Lower bounds from smaller clusters, for charges (+5, −1, −2, −2) of masses (1.5, 1, 1, 1)

Four point charges move in continuous three-dimensional space, with H = Σ pᵢ²/2mᵢ + Σᵢ<ⱼ qᵢqⱼ/rᵢⱼ and ħ = 1. Particles 1 to 4 have charges +5, −1, −2, −2 and masses 1.5, 1, 1, 1. E is the bottom of the spectrum, at zero total momentum, with identical particles symmetric in space. Labels such as 12 name groups of particles. Bound E by splitting H.

Bounds are rounded outwards (lower ones down, upper ones up). Gaps, and percentages of them, come from the printed numbers.

If H is split into pieces, E is at least the sum of their ground energies. An attraction −g/r with kinetic energy νk²/2, where the momentum k is conjugate to the separation, has the ground energy −g²/(2ν). An isolated pair has ν = 1/mᵢ + 1/mⱼ:
attracting pairs | g | ν | energy alone
12 | 5 | 5/3 | −7.5
13, 14 | 10 | 5/3 | −30

Drop the repulsions (23, 24, 34) and divide each particle's kinetic energy equally among its attractions. Rounded down, the pairs get ν₁₂ = ν₁₃ = ν₁₄ = 11/9, so E ≥ −½[25/(11/9) + 2 × 100/(11/9)] ≥ −92.05. Better, particle 1 gives 0.5 to 13 and 0.5 to 14. Then ν₁₂ = 1; ν₁₃ = ν₁₄ = 4/3, and E ≥ −½[25/1 + 2 × 100/(4/3)] = −87.50.

At zero total momentum p₁ can be eliminated, and any combination Σcₙpₙ with cⱼ − cᵢ = 1 (and c₁ = 0) is conjugate to the separation of i and j. A semidefinite program picks
k₁₂ = p₂ + 0.089p₃ + 0.089p₄, ν₁₂ = 1.412
k₁₃ = 0.282p₂ + p₃ + 0.206p₄, ν₁₃ = 1.586
k₁₄ = 0.282p₂ + 0.206p₃ + p₄, ν₁₄ = 1.586
To three decimals, Σνk² is 1.664p₂² + 1.664p₃² + 1.664p₄² + 1.33p₂·p₃ + 1.33p₂·p₄ + 1.329p₃·p₄, and twice the kinetic energy is 1.667p₂² + 1.667p₃² + 1.667p₄² + 1.333p₂·p₃ + 1.333p₂·p₄ + 1.333p₃·p₄. Unrounded, the latter minus the former is positive semidefinite. So E ≥ −½[25/1.412 + 2 × 100/1.586] ≥ −71.91.

A triple can also keep part of a repulsion. Each takes a positive part of the kinetic form, which fixes its three ν (rounded here, with their shares of the isolated values; the rest of each is spent in triples that lack that pair). Its energy is at least inf (hφ)/φ for its Hamiltonian h and any φ > 0 (Barta). Here log φ is a polynomial of 255 terms in compactified distances, and Bernstein expansions verify the infimum. With optimized shares:
123 (and likewise 124): potential −2.5/r₁₂ − 1.9/r₁₃ + 2/r₂₃, with ν₁₂ = 0.7534 (45%), ν₁₃ = 0.3418 (21%), ν₂₃ = 0.6126 (31%). Its pair 13 alone would have −5.281, and the triple is above −5.639.
134: potential −8.1/r₁₃ − 8.1/r₁₄ + 4/r₃₄, with ν₁₃ = 1.321 (79%), ν₁₄ = 1.321 (79%), ν₃₄ = 1.451 (73%). Its pair 13 alone would have −24.83, and the triple is above −36.573.
So E ≥ −2 × 5.639 − 36.573 ≥ −47.86.

From above, 200 correlated Gaussians give E ≤ −47.41, in ball arithmetic. Relative to that energy:
pieces | E ≥ | gap | seconds
pairs, equal shares | −92.05 | 94% | –
pairs, tuned shares | −87.50 | 85% | –
pairs, mixed momenta | −71.91 | 52% | 0.02
triples | −47.86 | 0.95% | 38
Thus −47.86 ≤ E ≤ −47.41, from the row for triples. Triples close 98% of the gap that pairs leave.

The rest is uncertified. The triples' own trial energies add up to −47.68, so up to about 40% of their gap comes from bounding them, and the rest from the splitting. With the repulsions dropped, the best triples would give about −71.3. In the Gaussian state the repulsion is 4.16 (23, 24) and 13.1 (34), or 70% of the pairs' gap of 24.50. Each triple's mean in that state exceeds its bound. The last column is the loss, relative to |E|, of the best splitting without that triple and its copies.
triple | mean | excess, over all copies | loss without it
123 (×2) | −5.491 | 0.296 | 18%
134 | −36.434 | 0.139 | 32%

The relaxations' optimal ⟨1/r⟩, beside the Gaussian state's:
pairs | coupling | pairs' optimum | triples' optimum | Gaussians
12 | −5 | 3.54 | 1.4 | 1.12
13, 14 | −10 | 6.31 | 5.3 | 5.32
23, 24 | +2 | dropped | 1.1 | 1.04
34 | +4 | dropped | 3.2 | 3.28